When does the finite-range well r(1 − r²) first bind in the s wave? Pointwise and averaged bounds

Take H = −∇² − g v(r) (ħ = 1, mass ½) in the continuum in three dimensions, with v(r) = r(1 − r²) for r < 1 and v = 0 beyond. Bound states with ℓ = 0 appear at g = g₁, g₂, …. Write the radial function at zero energy as f, and bound g₁ by iterating from f₀ = 1 − r²/3. Compare the start 1 − r⁴/5, and the case of ℓ = 1.

Bounds are rounded outwards (lower ones down, upper ones up), and Temple's parameter ρ is rounded down. Errors and gaps come from the printed numbers.

Let h = Gf be the bounded solution of −h″ − 2h′/r = v f on r ≤ 1 with h′(1) = −h(1), which joins on to the radial function 1/r outside. G has a positive kernel and eigenvalues 1/gⱼ, so g₁ lies between the extremes of f/Gf for any positive f (Collatz–Wielandt). Put fₙ₊₁ = Gfₙ.

v f₀ = r − 4r³/3 + r⁵/3
f₁ = 4/35 − r³/12 + 2r⁵/45 − r⁷/168
f₀/f₁ has an interior minimum just above 8.64 at r ≈ 0.34, and has its maximum (2/3)/(5/72) = 48/5 = 9.6 at r = 1.
v f₁ = 4r/35 − 4r³/35 − r⁴/12 + 23r⁶/180 − 127r⁸/2520 + r¹⁰/168
f₂ = 23/1800 − r³/105 + 2r⁵/525 + r⁶/504 − 23r⁸/12960 + 127r¹⁰/277200 − r¹²/26208
f₁/f₂ has its minimum (4/35)/(23/1800) = 1440/161 ≈ 8.9441 at r = 0, and has its maximum (5/72)/(2495/324324) = 9009/998 ≈ 9.0271 at r = 1.

G is symmetric, so aᵢ₊ⱼ = ∫₀¹ r² v fᵢ fⱼ dr depends only on i + j, and each aₖ/aₖ₊₁ is a Rayleigh quotient above g₁.
a₀ = 1/4 − 5/18 + 7/72 − 1/90 = 7/120 ≈ 0.05833333
a₁ = 1/35 − 8/315 − 1/84 + 1/210 + 7/405 − 703/83160 + 43/24570 − 1/7560 = 2627/405405 ≈ 0.006479940, a₀/a₁ = 189189/21016 ≈ 9.002141
a₂ = 785173/1089728640 ≈ 0.0007205216, a₁/a₂ = 7061376/785173 ≈ 8.993401
a₃ ≈ 0.00008012318, a₂/a₃ ≈ 8.992673
a₄ ≈ 8.909895×10⁻⁶, a₃/a₄ ≈ 8.992607

Temple's inequality needs a number ρ ≤ g₂. Here Tr G = ∫₀¹ r v dr = 2/15 ≈ 0.13333, so g₁ ≤ a₁/a₂ ≤ 8.994 gives g₂ ≥ 1/(2/15 − 1/8.994) ≥ 45.1. With ρ = 45.1, g₁ ≥ (ρaₖ₊₁ − aₖ)/(ρaₖ₊₂ − aₖ₊₁) if the numerator is positive, and k = 0 gives about 0.233912/0.0260156. The row for fₙ gives the extremes of fₙ₋₁/fₙ, and then Temple's lower and Rayleigh's upper bound from the unrounded moments up to a₂ₙ, each pair with its relative gap.

iterate | least ratio | greatest | gap/g₁ | Temple | Rayleigh | gap/g₁
f₁ | 8.64 | 9.60 | 11% | 8.9912 | 8.99341 | 0.025%
f₂ | 8.944 | 9.028 | 0.93% | 8.9925900 | 8.9926066 | 0.00018%

A validated node count gives 8.992599675 < g₁ < 8.992599676, and g₂ ≈ 93.92. Measured from the middle of that interval, the last step divided the least ratio's error by 7.3 and Rayleigh's by 120. Knowing g₂ ≥ 93.9 would raise Temple's bound at f₂ to 8.99259955, and cut its error from 0.00011% to 1.4×10⁻⁶%.

Starting instead from f₀ = 1 − r⁴/5:
v f₀ = r − r³ − r⁵/5 + r⁷/5
f₁ = 8/63 − r³/12 + r⁵/30 + r⁷/280 − r⁹/450
f₀/f₁ has its minimum 1/(8/63) = 63/8 = 7.875 at r = 0, and has its maximum (4/5)/(47/600) = 480/47 ≈ 10.213 at r = 1. Indeed f₀ − (63/8)f₁ = r³(1050 − 320r − 420r² − 45r⁴ + 28r⁶)/1600 ≥ 0.
v f₁ = 8r/63 − 8r³/63 − r⁴/12 + 7r⁶/60 − 5r⁸/168 − 73r¹⁰/12600 + r¹²/450
f₂ = 361/25200 − 2r³/189 + 4r⁵/945 + r⁶/504 − 7r⁸/4320 + r¹⁰/3696 + 73r¹²/1965600 − r¹⁴/94500
f₁/f₂ has its minimum (8/63)/(361/25200) = 3200/361 ≈ 8.8643 at r = 0, and has its maximum (47/600)/(116717/13513500) = 2117115/233434 ≈ 9.0694 at r = 1.
a₀ = 1/4 − 1/6 − 1/20 + 1/25 + 1/300 − 1/350 = 31/420 ≈ 0.07380952
a₁ = 809882/99201375 ≈ 0.008164020, a₀/a₁ = 29288025/3239528 ≈ 9.040831
a₂ ≈ 0.0009074224, a₁/a₂ ≈ 8.996935
So a₁/a₂ gives g₁ ≤ 8.9970, an error of 0.049% instead of 0.0090%, and f₁/f₂ lies between 8.86 and 9.070, a gap of 2.3% instead of 0.93%.

For ℓ = 1, the radial function is r f, −h″ − 4h′/r = v f with h′(1) = −3h(1), and aᵢ₊ⱼ = ∫₀¹ r⁴ v fᵢ fⱼ dr. From f₀ = 1 − 3r²/5:
v f₀ = r − 8r³/5 + 3r⁵/5
f₁ = 52/1575 − r³/18 + r⁵/25 − 3r⁷/350
f₀/f₁ has an interior minimum just above 29.9 at r ≈ 0.26, and has its maximum (2/5)/(2/225) = 45 at r = 1.
v f₁ = 52r/1575 − 52r³/1575 − r⁴/18 + 43r⁶/450 − 17r⁸/350 + 3r¹⁰/350
f₂ = 53/54000 − 26r³/14175 + 13r⁵/15750 + r⁶/972 − 43r⁸/39600 + 17r¹⁰/45500 − r¹²/21000
f₁/f₂ has its minimum (52/1575)/(53/54000) = 12480/371 ≈ 33.639 at r = 0, and has its maximum (2/225)/(2099/8687250) = 77220/2099 ≈ 36.789 at r = 1.
a₀ = 1/6 − 11/40 + 39/250 − 3/100 = 53/3000 ≈ 0.01766667
a₁ = 26/4725 − 52/7875 − 1/162 + 26/13125 + 29/2475 − 278/34125 + 11/4375 − 9/29750 = 60304/123069375 ≈ 0.0004900001, a₀/a₁ = 17393805/482432 ≈ 36.05442
a₂ = 7019/510300000 ≈ 0.00001375465, a₁/a₂ ≈ 35.62431
a₃ ≈ 3.8705367×10⁻⁷, a₂/a₃ ≈ 35.53681
a₄ ≈ 1.0897564×10⁻⁸, a₃/a₄ ≈ 35.51745
Tr G = 2/45 ≈ 0.044444 and g₁ ≤ a₁/a₂ ≤ 35.63 allow ρ = 61. Temple's quotient at f₂ is about (9.85562×10⁻⁶)/(2.77698×10⁻⁷), so the moments give 35.490 ≤ g₁ ≤ 35.5175, while f₁/f₂ lies between 33.6 and 36.8. These gaps are 0.077% and 9.0% of the node count's g₁ ≈ 35.51.